Contact forces on a line: energy bounds for AAABBB with masses 1 : 1

Particles on a continuous line, at zero total momentum, have H = Σpᵢ²/2mᵢ − Σgᵢⱼ δ(xᵢ − xⱼ), with ħ = 1, masses m_A = 1 and m_B = 1, and couplings g_AA = 0, g_AB = 3 and g_BB = 1. Like particles are bosons. Bound the bottom E of the spectrum of AAABBB, and test its stability.

Bounds given as decimals are rounded outwards (lower ones down, upper ones up), and decimal values of ε down. Percentages come from the printed numbers.

Pairs. If the kinetic energy is shared out as Σaᵢⱼpᵢⱼ², with pᵢⱼ conjugate to xᵢ − xⱼ, each attractive pair contributes at least −g²/4a. With μ the reduced mass, the naive a = 1/(10μ) drops the pairs' overall motion, and Hall and Post's a = (mᵢ + mⱼ)/(2μΣm) does not. Their optimized version also mixes spectators' momenta into each pᵢⱼ (particles are numbered alphabetically). Percentages are gaps to the best upper bound, relative to its size.
The attractive pairs AB and BB get a = (1/5, 1/5) and E ≥ 9 × (−45/4) + 3 × (−5/4) = −105 (184%), or a = (1/3, 1/3) and E ≥ 9 × (−27/4) + 3 × (−3/4) = −63 (70%). With p₁₄ = (p₁ − p₄)/2 − (1/12)(p₂ + p₃) + (1/240)(p₅ + p₆) and p₄₅ = (p₄ − p₅)/2, the shares can be a = (0.4897, 0.1687), rounded down, and E ≥ −45.80 (24%).

Orderings. Cut space into the orderings of the particles, and split each contact's g into shares y and y′ for the two orderings that meet there. In one ordering, give the particles numbers u that step up by y from left to right. Completing the squares |∂ᵢΨ + 2mᵢuᵢΨ|², with Σmu shifted to 0, absorbs those shares and leaves the energy ε = −2[Σmu² − (Σmu)²/Σm], so E ≥ min ε. One choice is y = g/2. Another is Barta's, 2mᵢuᵢ = −∂ᵢ ln ψ for ψ = exp(−Σκᵢⱼ|xᵢ − xⱼ|) with κ = μg, and then ε is ψ's local energy. Mirror images are counted together.
Here κ = 0 (AA), 3/2 (AB) and 1/2 (BB).
ordering | ε for y = g/2 | 2mu from ψ | its ε
AAABBB | −13 | −9/2, −9/2, −9/2, 7/2, 9/2, 11/2 | −247/4
AABABB | −143/3 | −9/2, −9/2, 1/2, −3/2, 9/2, 11/2 | −187/4
AABBAB | −39 | −9/2, −9/2, 1/2, 3/2, 3/2, 11/2 | −151/4
AABBBA | −71/3 | −9/2, −9/2, 1/2, 3/2, 5/2, 9/2 | −139/4
ABAABB | −104/3 | −9/2, −5/2, −3/2, −3/2, 9/2, 11/2 | −163/4
ABABAB | −315/4 | −9/2, −5/2, −3/2, 3/2, 3/2, 11/2 | −127/4
ABABBA | −689/12 | −9/2, −5/2, −3/2, 3/2, 5/2, 9/2 | −115/4
ABBAAB | −377/12 | −9/2, −5/2, −3/2, 3/2, 3/2, 11/2 | −127/4
BAAABB | −47/3 | −11/2, −3/2, −3/2, −3/2, 9/2, 11/2 | −175/4
BAABAB | −195/4 | −11/2, −3/2, −3/2, 3/2, 3/2, 11/2 | −139/4
Halving is limited by ABABAB, where u = (0, 3/2, 3, 9/2, 6, 15/2) and E ≥ −2[495/4 − (45/2)²/6] = −315/4 (113%). Barta's choice is limited by AAABBB, and gives E ≥ −247/4 (67%).

Best shares. Maximizing min ε, with y + y′ ≥ g at each contact, is a convex problem, whose solution is rounded here. The last column compares its multipliers with the orderings' probabilities in the best one-term trial state, each rounded so that they add up to 1.
ordering | y | ε | probability
AAABBB | 0, 0, 2.98, 0.5, 0.5 | −37.34 | 0.076 / 0.057
AABABB | 0, 1.87, 0.02, 2.15, 0.5 | −37.25 | 0.092 / 0.077
AABBAB | 0, 2.11, 0.5, 0.85, 1.43 | −37.36 | 0.103 / 0.099
AABBBA | 0, 2.33, 0.5, 0.5, 1.57 | −37.31 | 0.105 / 0.112
ABAABB | 0.89, 1.13, 0, 2.39, 0.5 | −37.34 | 0.098 / 0.093
ABABAB | 1.04, 0.89, 1.2, 0.61, 1.59 | −37.30 | 0.112 / 0.120
ABABBA | 1.2, 0.67, 1.5, 0.5, 1.41 | −37.29 | 0.117 / 0.134
ABBAAB | 1.26, 0.5, 1.8, 0, 1.8 | −37.45 | 0.110 / 0.119
BAAABB | 2.11, 0, 0, 2.6, 0.5 | −37.35 | 0.086 / 0.083
BAABAB | 1.96, 0, 1.5, 0.4, 1.74 | −37.31 | 0.101 / 0.106
So E ≥ −37.45, and with six decimals in y, E ≥ −37.33 (0.89%, 0.1 s).

Upper bounds. The state exp(−Σ c × gap between neighbours) is continuous if each rate c depends only on the two groups that the gap separates, and an ordering then has weight Π1/c, as does its mirror image.
Barta's ψ has c = 9/2 (A|AABBB), 11/2 (B|AAABB), 9 (AA|ABBB), 7 (AB|AABB), 10 (BB|AAAB), 27/2 (AAA|BBB) and 17/2 (AAB|ABB), and the weighted mean of its ε gives E ≤ −36.53. Rates (4.8, 5.4, 8.9, 7.4, 9.5, 12, 8.8) give −36.90, and a sum of six such terms gives −37.00 (8.1 s).

Result. The same method bounds the fragments, whose energies are the break-up thresholds. For the whole cluster, −37.33 ≤ E ≤ −37.00. The thresholds obey E(AABBB) ≥ −23.33, E(AAABB) ≥ −20.26, E(AABB) + E(AB) ≥ −14.91 and E(ABBB) + E(AA) ≥ −10.92, and the rest are no lower than the last, so AAABBB is stable by at least 13.